6 to 12 fermions held together by a power-law potential in one dimension

N identical fermions move in the one-dimensional continuum at zero total momentum, with H = Σpᵢ²/2m + Σv(rᵢⱼ) over all pairs and v(r) = r^(3/2). Units are ħ = m = 1. They have two spin states. Bound the bottom E of the spectrum when these hold 3 + 3, 5 + 4 or 6 + 6 particles.

Bounds are rounded outwards (lower ones down, upper ones up), with each boson energy in the summary rounded up. Gaps come from the printed numbers.

Pairs. At zero total momentum H is the sum over pairs of ap² + v with a = 2/N (Hall–Post), so an even pair is above that operator's lowest even level, and an odd pair above its lowest odd one. Even pairs outnumber odd ones by at most Σ(column − row) over the Young diagram whose columns are the spin populations.
Stars. H is also half the sum, over each choice of a central particle, of the others moving independently around it in ap² + v with a = 1/(N − 1) (Lévy-Leblond). They must fill its levels by Pauli's rule. Let Fₙ be the sum of the lowest n, and F′ₙ the same for particles that must vanish at the centre, which see each odd level twice. A spin state with n particles then contributes [(N − n)Fₙ + nF′ₙ₋₁]/2.
Upper bounds come from determinants of oscillator orbitals, the lowest being exp(−r²/2s). With Q quanta, their internal kinetic energy is (Q + (1/2)(N − 1))/2s, and their potential energy is a sum of Talmi integrals Iₖ, the means of v in the densities r²ᵏ exp(−r²/2s). As v is concave in r², any tangent α + λr² lies above it, and that solvable problem bounds E from the same side (envelope theory).

N = 3 + 3. At a = 1/3 the even and odd levels are at least 0.625 and 1.691. The diagram gives −3, so at least 9 of the 15 pairs are odd, and E ≥ 6 × 0.625 + 9 × 1.691 ≥ 18.96. At a = 1/5 the lowest states are at or above 0.502, 1.358, 2.095 and 2.802, so E ≥ 3 F₃ + 3 F′₂ = 3 × 3.955 + 3 × 2.716 ≥ 20.01. The determinant has Q = 6 and ⟨H⟩ = 4.25/s + (321/64)I₀ + (129/16)I₁ − (81/32)I₂ + (45/16)I₃ + (105/64)I₄. At s = 0.361, I₀, I₁, … ≈ 0.400543, 1.00136, 1.50204, 1.95265, 2.37107, so ⟨H⟩ ≈ 11.773 + 15.662 and E ≤ 27.44. The tangent at r = 1.08 has α ≈ 0.2806 and λ ≈ 0.7217, so E ≤ 15α + 8.5√(12λ) ≤ 29.23.

N = 5 + 4. At a = 2/9 the even and odd levels are at least 0.525 and 1.421. The diagram gives −12, so at least 24 of the 36 pairs are odd, and E ≥ 12 × 0.525 + 24 × 1.421 ≥ 40.40. At a = 1/8 the lowest states are at or above 0.410, 1.110, 1.713, 2.291, 2.839 and 3.374, so E ≥ 2 F₅ + 2.5 F′₄ + 2.5 F₄ + 2 F′₃ = 2 × 8.363 + 2.5 × 6.802 + 2.5 × 5.524 + 2 × 4.511 ≥ 56.56. The determinant has Q = 16 and ⟨H⟩ ≈ 10/s + 107.262 s^(3/4). At s = 0.304, ⟨H⟩ ≈ 32.895 + 43.914 and E ≤ 76.81. The tangent at r = 1.19 has α ≈ 0.32453 and λ ≈ 0.68752, so E ≤ 36α + 20√(18λ) ≤ 82.05.

N = 6 + 6. At a = 1/6 the even and odd levels are at least 0.464 and 1.256. The diagram gives −24, so at least 45 of the 66 pairs are odd, and E ≥ 21 × 0.464 + 45 × 1.256 ≥ 66.26. At a = 1/11 the lowest states are at or above 0.358, 0.969, 1.494, 1.998, 2.477, 2.943 and 3.396, so E ≥ 6 F₆ + 6 F′₅ = 6 × 10.239 + 6 × 8.877 ≥ 114.69. The determinant has Q = 30 and ⟨H⟩ ≈ 17.75/s + 237.4 s^(3/4). At s = 0.268, ⟨H⟩ ≈ 66.23 + 88.43 and E ≤ 154.66. The tangent at r = 1.27 has α ≈ 0.3578 and λ ≈ 0.6655, so E ≤ 66α + 35.5√(24λ) ≤ 165.50.

Summary. The first bound puts every pair in the even level. The gap is between the best lower bound and the upper one, relative to the trial state's kinetic energy.
N | no Pauli rule | parity | stars | upper bound | gap
3 + 3 | 9.37 | 18.96 | 20.01 | 27.44 | 63% (stars)
5 + 4 | 18.90 | 40.40 | 56.56 | 76.81 | 62% (stars)
6 + 6 | 30.62 | 66.26 | 114.69 | 154.66 | 60% (stars)
Subtracting the energy of a Gaussian state of as many bosons proves that antisymmetry costs at least 20.01 − 9.40 = 10.61 for N = 6, 56.56 − 18.95 = 37.61 for N = 9 and 114.69 − 30.71 = 83.98 for N = 12.